30 spins with all-to-all anisotropic exchange: bounds from sums of squares

30 spins ½ in a fully symmetric state have ferromagnetic couplings along x and ferromagnetic ones along y, in a field (0, 0, 30). On the 31 states of S = 15, with [S_x, S_y] = iS_z,
H = −3 S_x² − 2 S_y² − 30 S_z.
Bound the lowest eigenvalue E.

Bounds are rounded outwards (lower ones down, upper ones up). Gaps and percentages come from the printed numbers, unless stated otherwise.

A coherent state along the unit vector n has ⟨S_x²⟩ = 217.5 n_x² + 7.5, so ⟨H⟩ = −652.5 n_x² − 435 n_y² − 450 n_z − 37.5. At n = (√0.8844, 0, 0.34), E ≤ −767.57. At the unrounded minimum the curvatures of ⟨H⟩/S are 29.00 and 76.66, so harmonic fluctuations would lower its −767.586 by (√76.66 − √29.00)²/4, to −770.426 (uncertified). With m the projection on the unrounded best n, the states m = 14 and 13 lie 52.8 and 103 above m = 15, and |⟨15|H|13⟩| ≈ 17.1. Mixing m ≥ 13 gives E ≤ −770.395, m ≥ 11 gives E ≤ −770.628, m ≥ 7 gives E ≤ −770.658 and m ≥ −1 gives E ≤ −770.659.

Berezin–Lieb. H is an integral over coherent-state projectors, which resolve the identity, of a function found by S_x → 16 n_x and S_x² → 16·16.5 n_x² − 8. So E is at least that function's minimum on the sphere. The function is −792 n_x² − 528 n_y² − 480 n_z + 40. Adding 792 (n² − 1) and completing squares, E ≥ 40 − 792 − 240²/792 ≥ −824.73.

Real squares. Adding 3 times the Casimir S_x² + S_y² + S_z² = 240 gives H + 720 = S_y² + 3 S_z² − 30 S_z. Completing each square, E ≥ −720 − 15²/3 ≥ −795.00. Equality would need the sharp values S_y = 0 and S_z = 5, against ΔS_x ΔS_y ≥ |⟨S_z⟩|/2 = 2.5. Complex squares A†A, with A linear in the spin, could also use the commutators, but here the best of them give only −794.98.

Diagonalization gives E ≤ −770.65907, which is about 3.07 below the best coherent state's −767.586. Gaps are shares of that 3.07. The harmonic estimate is too high by 7.6%. The best sums of squares of polynomials of degree d in the spin give these bounds, beside the (uncertified) moments of their dual solutions. Each row has its own certificate, which isn't printed.
d | operators | E ≥ | gap | ⟨S_x²⟩ | ⟨S_y²⟩ | ⟨S_z²⟩ | ⟨S_z⟩ | time
1 | 4 | −794.97095 | 792% | 214.99 | 0.03 | 24.98 | 5.00 | 20 ms
2 | 9 | −770.81675 | 5.1% | 197.48 | 12.77 | 29.76 | 5.10 | 60 ms
3 | 16 | −770.66012 | 0.034% | 197.58 | 12.42 | 30.00 | 5.10 | 0.1 s
4 | 25 | −770.65914 | 0.0023% | 197.58 | 12.41 | 30.01 | 5.10 | 0.4 s
exact | – | −770.65908 | – | 197.58 | 12.41 | 30.01 | 5.10 | –

For other spins, with the linear terms multiplied by S/15, the energy, that scale and each method's gap are below. The row S = 15 uses the figures above, and the others unrounded ones.
S | E ≤ | scale | Berezin–Lieb | real squares | d = 1 | d = 2
7/2 | −46.08 | 1.07 | 1297% | 492% | 490% | 1.8%
15/2 | −197.92 | 1.58 | 1773% | 764% | 762% | 11%
15 | −770.65 | 3.07 | 1761% | 793% | 792% | 5.1%
30 | −3041.15 | 6.07 | 1746% | 804% | 804% | 2.5%
60 | −12082.16 | 12.1 | 1739% | 810% | 809% | 1.2%